17 particles with the Coulomb repulsion 1/r in a periodic 2D cell

17 identical classical particles lie in a periodic cell of area 17, which is a √3 : 2 rectangle. They and their images interact by v(r) = 1/r, in a uniform neutralizing background. Enclose e₀, the least value of the energy per particle e.

Bounds, including those on the frustration, are rounded outwards (lower ones down, upper ones up) after allowing for numerical error, which can move even a round value. Gaps come from the printed bounds.

The edges are 3.837, 4.431, and the wave exp(2πik·x) with indices (n₁ n₂) has k² = q/58.89, where q = 4n₁² + 3n₂². Take Ewald's split v = s + w with s = erfc(√π r)/r, and let a hat denote the Fourier transform. Then e = b + ½ Σ s(r) + ½ Σ m ŵ(k). The first sum is over a particle's partners and images, averaged over particles, and the second over k ≠ 0, with m = |Σ exp(2πik·x)|²/289. The constant is b = [−ŝ(0) − w(0)]/2 = −2. Both sums are nonnegative, so e₀ ≥ −2.0001.

A Bravais lattice fits if its reciprocal basis has integer indices with determinant ±17. The best found are:
basis | q | first three r (partners) | ½ Σ s | ½ Σ m ŵ | e, at most
(1 4) (4 −1) | 52, 67 | 0.94 (2), 1.067 (2), 1.373 (2) | 0.027303 | 0.027303 | −1.9453
(3 −2) (1 5) | 48, 79 | 0.903 (2), 1.158 (2), 1.243 (2) | 0.0309 | 0.0309 | −1.9382
(2 −3) (3 4) | 43, 84 | 0.855 (2), 1.194 (2), 1.323 (2) | 0.04073 | 0.04073 | −1.9185
(3 1) (2 −5) | 39, 91 | 0.814 (2), 1.243 (2), 1.379 (2) | 0.0528 | 0.0528 | −1.8944
The best of 304 numerical descents is lower by 0.0074. A particle's nearest partners average 0.24 at 0.92, 0.24 at 0.95, 1.18 at 0.99–1.02, 1.18 at 1.03–1.05, 0.35 at 1.06–1.07 and 0.24 at 1.08, and its verified energy gives e₀ ≤ −1.9527.

Following Delsarte and Yudin, move a function g(x) = Σ g_k cos(2πk·x)/17 from the first sum to the second. Both stay nonnegative if g lies below s summed over images and g_k ≥ −ŵ(k), and the bound rises by [g₀ − g(0)]/2. Linear programs find g, and Taylor bounds on boxes prove the inequality. Gaps are relative to the 0.0473 between b and the upper bound. Unused waves have g_k = 0, so their ½ Σ m ŵ is dropped, which is listed for the best trial on the same scale. The relaxed (dual) optimum can give an unused wave an impossible m ≤ −0.002, and the first with k² < 5.5 is named.
q up to | waves | lower bound | gap | dropped | violated | seconds
19 | 20 | −1.9915 | 82% | 48% | m(0 3) = −0.027 | 0.2
39 | 36 | −1.9826 | 63% | 47% | m(2 3) = −0.51 | 0.2
64 | 60 | −1.9721 | 41% | 5.5% | m(2 5) = −0.16 | 0.3
127 | 118 | −1.9598 | 15% | under 0.1% | m(4 5) = −0.19 | 0.4
196 | 178 | −1.9593 | 14% | under 0.1% | m(7 1) = −0.0063 | 0.7
292 | 266 | −1.9593 | 14% | under 0.1% | m(0 10) = −0.030 | 0.6
So −1.9593 ≤ e₀ ≤ −1.9527.

Some waves of the best certificate, with m averaged over those related by symmetry (uncertified; 0 means zero within the solvers' tolerance):
indices | number | q | k | ŵ | ŵ + g_k | m, relaxed | m, trial
(0 1) | 2 | 3 | 0.226 | 2.53 | 2.58 | 0 | 4×10⁻⁶
(1 0) | 2 | 4 | 0.261 | 1.97 | 2.01 | 0 | 3×10⁻⁶
(1 1) | 4 | 7 | 0.345 | 1.12 | 1.15 | 0 | 3×10⁻⁵
(1 2) | 4 | 16 | 0.521 | 0.367 | 0.364 | 0 | 0.0018
(1 3) | 4 | 31 | 0.726 | 0.0951 | 0.0744 | 0 | 0.0013
(3 0) | 2 | 36 | 0.782 | 0.0640 | 0.0476 | 0 | 0.0001
(3 1) | 4 | 39 | 0.814 | 0.0508 | 0.0321 | 0 | 0.00034
(2 3) | 4 | 43 | 0.855 | 0.0377 | 0.0187 | 0 | 0.0032
(0 4) | 2 | 48 | 0.903 | 0.0262 | 0.00701 | 0 | 0.00041
(3 2) | 4 | 48 | 0.903 | 0.0262 | 0.00840 | 0 | 0.053
(1 4) | 4 | 52 | 0.940 | 0.0197 | 0.0032 | 0 | 0.00033
(3 3) | 4 | 63 | 1.034 | 0.00921 | 0 | 0.21 | 0.098
(2 4) | 4 | 64 | 1.042 | 0.00861 | 0 | 0.45 | 0.67
(4 0) | 2 | 64 | 1.042 | 0.00861 | 0 | 0.31 | 0.39
(4 1) | 4 | 67 | 1.067 | 0.00703 | 0 | 0.19 | 0.11
(0 5) | 2 | 75 | 1.129 | 0.00414 | 0 | 0.27 | 0.00075
(4 2) | 4 | 76 | 1.136 | 0.00388 | 0 | 0.17 | 0.016
(1 5) | 4 | 79 | 1.158 | 0.00319 | 0 | 0.13 | 0.0057
(3 4) | 4 | 84 | 1.194 | 0.00231 | 0 | 0.065 | 0.018
(2 5) | 4 | 91 | 1.243 | 0.00147 | 0 | 0.022 | 0.15
(4 3) | 4 | 91 | 1.243 | 0.00147 | 0.00087 | 0 | 0.00084
Over all waves, and from unrounded values, the trial's ½ Σ (ŵ + g_k) m is 57% of the gap, with 21% from (1 2), and its pairs' s − g is the rest.

The infinite triangular crystal has e = −1.96052. This cell provably frustrates it, by between 0.0012 and 0.0079 per particle.